A relativistic kinetic energy with a linear-plus-quadratic potential on the line

(a) A particle on the line has H = √(p² + M²) + V with M = 1/2 and V = x²/2 + |x|/4 (ħ = c = 1). Enclose its lowest energy E₀ among odd states.
(b) As in (a), with V = 4x² + |x|/4.
(c) As in (a), with V = 9x² + |x|/4.

Bounds are rounded outwards (lower ones down, upper ones up), and Kato's constant is rounded down. Gaps and percentages come from the rounded numbers as printed.

(a) Writing ψ = xf(|x|) makes f a radial function in 3 dimensions, on which |p| acts as it does there. As e^(−t|p|) preserves positivity, Barta's |p| ≥ (|p|φ)/φ holds for φ > 0. On the Poisson kernel b(b² + x²)^(−2), and on its integral over b, |p| acts as −∂/∂b. Take x > 0, since all terms are even. By Cauchy–Schwarz, √(p² + M²) ≥ k|p| + M√(1 − k²) for 0 ≤ k ≤ 1.

Kato's inequality has the constant 2/π > 5/8 here, so |p| ≥ (5/8)/x. With k = 4/5 and U = V + (4/5)((5/8)/x),
  x(U − 9/8) = x³/2 + x²/4 − 9x/8 + 1/2 = (1/2)x(x − 3/4)² + (x − 45/64)² + 23/4096 ≥ 0
so E₀ ≥ 9/8 + 3/10 = 57/40 > 1.42.

φ = (9/16 + x²)^(−1) gives |p| ≥ (3/2)/(9/16 + x²). With k = 12/13 and U = V + (12/13)((3/2)/(9/16 + x²)),
  (16x² + 9)(U − 13/8) = 8x⁴ + 4x³ − 43x²/2 + 9x/4 + 783/104 = x(x − 1)²(8x + 20) + (21/2)(x − 71/84)² + 239/8736 ≥ 0
so E₀ ≥ 13/8 + 5/26 = 189/104 > 1.81.

φ = (16/9 + x²)^(−2) gives |p| ≥ (4 − 3x²/4)/(16/9 + x²). With k = 12/13 and U = V + (12/13)((4 − 3x²/4)/(16/9 + x²)),
  (9x² + 16)(U − 29/16) = 9x⁴/2 + 9x³/4 − 3025x²/208 + 4x + 55/13 = (x − 1)²(9x²/2 + 45x/4 + 2293/676) + (175/2704)(x − 18/5)² ≥ 0
so E₀ ≥ 29/16 + 5/26 = 417/208 > 2.00.

Upper bound. The state f = e^(−a²x²/2) has ⟨H⟩ ≤ √(3a²/2 + 1/4) + 3/(4a²) + 1/(2√π·a), by concavity of the root. That is least near a = 1.17, and a = 5/4 gives E₀ ≤ √166/8 + 12/25 + 2/(5√π) < 2.32.

So 2.00 ≤ E₀ ≤ 2.32, a gap of 19% of the height above M + min V (1.71). Numerically (uncertified) E₀ ≈ 2.210. On the same scale the lower bounds 1.42, 1.81 and 2.00 miss it by 46%, 23% and 12%, and the upper by 6.4%.

(b) Kato's inequality has the constant 2/π > 5/8 here, so |p| ≥ (5/8)/x. With k = 24/25 and U = V + (24/25)((5/8)/x),
  x(U − 11/5) = 4x³ + x²/4 − 11x/5 + 3/5 = (x − 2/5)²(4x + 67/20) + (1/10)(x − 4/5)² ≥ 0
so E₀ ≥ 11/5 + 7/50 = 117/50 = 2.34.

φ = (1/4 + x²)^(−1) gives |p| ≥ 1/(1/4 + x²). With k = 24/25 and U = V + (24/25)(1/(1/4 + x²)),
  (4x² + 1)(U − 3) = 16x⁴ + x³ − 8x² + x/4 + 21/25 = x(x − 1/2)²(16x + 17) + 5(x − 2/5)² + 1/25 ≥ 0
so E₀ ≥ 3 + 7/50 = 157/50 = 3.14.

φ = (9/16 + x²)^(−2) gives |p| ≥ (9/4 − 4x²/3)/(9/16 + x²). With k = 24/25 and U = V + (24/25)((9/4 − 4x²/3)/(9/16 + x²)),
  (16x² + 9)(U − 169/50) = 64x⁴ + 4x³ − 964x²/25 + 9x/4 + 207/50 = (x − 1/2)²(64x² + 68x + 236/25) + 4(x − 2/3)² + 7x/300 + 1/450 ≥ 0
so E₀ ≥ 169/50 + 7/50 = 88/25 = 3.52.

Upper bound. The state f = e^(−a²x²/2) has ⟨H⟩ ≤ √(3a²/2 + 1/4) + 6/a² + 1/(2√π·a), by concavity of the root. That is least near a = 2.19, and a = 2 gives E₀ ≤ 5/2 + 3/2 + 1/(4√π) = 4 + 1/(4√π) < 4.15.

So 3.52 ≤ E₀ ≤ 4.15, a gap of 19% of the height above M + min V (3.40). Numerically (uncertified) E₀ ≈ 3.899. On the same scale the lower bounds 2.34, 3.14 and 3.52 miss it by 46%, 22% and 11%, and the upper by 7.4%.

(c) Kato's inequality has the constant 2/π > 5/8 here, so |p| ≥ (5/8)/x. With k = 24/25 and U = V + (24/25)((5/8)/x),
  x(U − 17/6) = 9x³ + x²/4 − 17x/6 + 3/5 = (x − 1/3)²(9x + 55/12) + (5/3)(x − 7/30)² ≥ 0
so E₀ ≥ 17/6 + 7/50 = 223/75 > 2.97.

φ = (4/25 + x²)^(−1) gives |p| ≥ (4/5)/(4/25 + x²). With k = 24/25 and U = V + (24/25)((4/5)/(4/25 + x²)),
  (25x² + 4)(U − 39/10) = 225x⁴ + 25x³/4 − 123x²/2 + x + 18/5 = x(x − 7/20)²(225x + 655/4) + (409/16)(x − 3/8)² + 9x/80 + 27/5120 ≥ 0
so E₀ ≥ 39/10 + 7/50 = 101/25 = 4.04.

φ = (9/25 + x²)^(−2) gives |p| ≥ (9/5 − 5x²/3)/(9/25 + x²). With k = 24/25 and U = V + (24/25)((9/5 − 5x²/3)/(9/25 + x²)),
  (25x² + 9)(U − 13/3) = 225x⁴ + 25x³/4 − 202x²/3 + 9x/4 + 21/5 = (x − 3/8)²(225x² + 175x + 448/15) + 771x²/320 + 13x/320 ≥ 0
so E₀ ≥ 13/3 + 7/50 = 671/150 > 4.47.

Upper bound. The state f = e^(−a²x²/2) has ⟨H⟩ ≤ √(3a²/2 + 1/4) + 27/(2a²) + 1/(2√π·a), by concavity of the root. That is least near a = 2.84, and a = 3 gives E₀ ≤ √55/2 + 3/2 + 1/(6√π) < 5.31.

So 4.47 ≤ E₀ ≤ 5.31, a gap of 19% of the height above M + min V (4.51). Numerically (uncertified) E₀ ≈ 5.008. On the same scale the lower bounds 2.97, 4.04 and 4.47 miss it by 45%, 21% and 12%, and the upper by 6.7%.